The order of the low levels of LiHeH₂⁵⁺ (line with spacings R, 3R/2 and R, R = 1.25 bohr)

Two electrons move in the continuum around fixed nuclei: Li, H(1), H(2) and He lie on a line in that order, with spacings R, 3R/2 and R, where R = 1.25. In atomic units Ĥ = h₁ + h₂ + 1/r₁₂, with h = −∇²/2 − 3/r_Li − 1/r_H(1) − 1/r_H(2) − 2/r_He. Energies omit the nuclear repulsion, 2/1.25 + 3/1.25 + 1/1.875 + 2/3.125 + 3/3.125 + 6/4.375 ≈ 7.505. The point group is C∞v, of whose rotations about the z axis only multiples of 45° are used to sort the states. Levels are numbered 1¹Σ⁺, 2¹Σ⁺, … in each sector. How much of their order can be proved?

Bounds are rounded outwards (lower ones down, upper ones up). Gaps come from the printed numbers.

The states of h below −1.21 are counted by the eigenvalues above 1 of its Birman–Schwinger kernel. Expanding that in 2024 Sturmians, with a bound on the rest, shows that eigenvalue number 25 is at most 0.977, so there are only 24: 10×σ + 5×π + 2×δ. Gaussian orbitals |i⟩ approximate those, and 3×π + 5×σ more allow for correlation. Bounds on their residuals prove h ≥ Σ eᵢ|i⟩⟨i| − 1.21(1 − P), where P projects on all 35. These are the main ones used below, with their radius about the centre of charge, their mean inverse distance from each kind of centre (which shows where they sit) and their e:

orbital | √⟨r²⟩ | ⟨1/r_Li⟩ | ⟨1/r_H(1)⟩ | ⟨1/r_H(2)⟩ | ⟨1/r_He⟩ | e
1σ | 1.91 | 2.97 | 0.84 | 0.33 | 0.23 | −6.106
2σ | 2.33 | 0.26 | 0.39 | 1.02 | 1.78 | −3.927
3σ | 1.42 | 0.80 | 1.35 | 0.58 | 0.47 | −3.406
4σ | 1.94 | 0.49 | 0.68 | 1.08 | 0.86 | −2.636
1π | 2.1 | 0.78 | 0.69 | 0.37 | 0.26 | −2.556
5σ | 2.9 | 0.80 | 0.50 | 0.29 | 0.22 | −2.220
2π | 2.4 | 0.37 | 0.43 | 0.61 | 0.54 | −2.115
6σ | 3.0 | 0.36 | 0.43 | 0.48 | 0.42 | −1.818

Without repulsion a configuration has its bare energy, the sum of its e. A state with an electron outside P is only known to lie above −6.106 − 1.21 = −7.316, a ceiling on every bound from these orbitals. Bazley's projection restores part of the repulsion: by Cauchy–Schwarz, 1/r₁₂ is at least the operator that is (Q r₁₂ Q)⁻¹ on a set Q of configurations and 0 elsewhere, so that replacement lowers every level. Here Q holds all 1225 products, and the true Ĥ in the same space gives upper bounds (33 s). Each gap is relative to the level's distance below the one-electron ion at −6.100.

level | leading configuration (uncertified) | its bare energy | lower | upper | gap
1¹Σ⁺ | (1σ)² 96% | −6.106 − 6.106 = −12.212 | −10.653 | −10.495 | 3.6%
2¹Σ⁺ | 1σ 2σ 99% | −6.106 − 3.927 = −10.033 | −9.778 | −9.769 | 0.25%
1³Σ⁺ | 1σ 2σ 99% | −6.106 − 3.927 = −10.033 | −9.778 | −9.769 | 0.25%
2³Σ⁺ | 1σ 3σ 91% | −6.106 − 3.406 = −9.512 | −8.917 | −8.903 | 0.50%
3¹Σ⁺ | 1σ 3σ 80% | −6.106 − 3.406 = −9.512 | −8.845 | −8.813 | 1.2%
3³Σ⁺ | 1σ 4σ 90% | −6.106 − 2.636 = −8.742 | −8.299 | −8.282 | 0.78%
4¹Σ⁺ | 1σ 4σ 78% | −6.106 − 2.636 = −8.742 | −8.229 | −8.185 | 2.1%
1³Π | 1σ 1π 70% | −6.106 − 2.556 = −8.662 | −8.073 | −8.058 | 0.77%
1¹Π | 1σ 1π 57% | −6.106 − 2.556 = −8.662 | −8.052 | −8.035 | 0.88%
2³Π | 1σ 2π 64% | −6.106 − 2.115 = −8.221 | −7.848 | −7.829 | 1.1%
2¹Π | 1σ 2π 49% | −6.106 − 2.115 = −8.221 | −7.819 | −7.787 | 1.9%
4³Σ⁺ | 1σ 5σ 79% | −6.106 − 2.220 = −8.326 | −7.761 | −7.744 | 1.0%
5¹Σ⁺ | 1σ 5σ 51% | −6.106 − 2.220 = −8.326 | −7.726 | −7.703 | 1.4%
5³Σ⁺ | 1σ 6σ 64% | −6.106 − 1.818 = −7.924 | −7.629 | −7.612 | 1.1%

The same calculation puts every other level at −7.603 or above, so exactly 5·1 + 2·2 + 5·3 + 2·6 = 36 states lie lower, counting each level's spin and spatial degeneracy. The proved order is 1¹Σ⁺ < {2¹Σ⁺, 1³Σ⁺} < 2³Σ⁺ < 3¹Σ⁺ < 3³Σ⁺ < 4¹Σ⁺ < 1³Π < 1¹Π < 2³Π < 2¹Π < 4³Σ⁺ < 5¹Σ⁺ < 5³Σ⁺, with overlapping enclosures in braces. Repulsion puts 2³Π below 5¹Σ⁺, although 1σ 2π starts 0.105 above 1σ 5σ.

Separate Temple–Lehmann bounds with correlated Gaussians narrow 1¹Σ⁺ to [−10.5076335, −10.5076080], 1³Σ⁺ to [−9.7702094, −9.7701302] and 1³Π to [−8.06430, −8.06025].

Where one configuration makes up at least half of both a triplet and a singlet of the same symmetry, the best of these enclosures test Hund's rule. The means are those of the pure configuration in each spin:

configuration | levels | ⟨r₁₂⟩ | ⟨1/r₁₂⟩ | singlet − triplet | lower level
1σ 2σ | 1³Σ⁺, 2¹Σ⁺ | 4.03, 4.02 | 0.261, 0.264 | [−0.0078698, 0.0012094] | undecided
1σ 3σ | 2³Σ⁺, 3¹Σ⁺ | 1.89, 1.79 | 0.657, 0.814 | [0.058, 0.104] | triplet
1σ 4σ | 3³Σ⁺, 4¹Σ⁺ | 3.02, 2.98 | 0.436, 0.500 | [0.053, 0.114] | triplet
1σ 1π | 1³Π, 1¹Π | 1.73, 1.63 | 0.702, 0.815 | [0.00825, 0.02930] | triplet
1σ 5σ | 4³Σ⁺, 5¹Σ⁺ | 1.89, 1.85 | 0.631, 0.762 | [0.018, 0.058] | triplet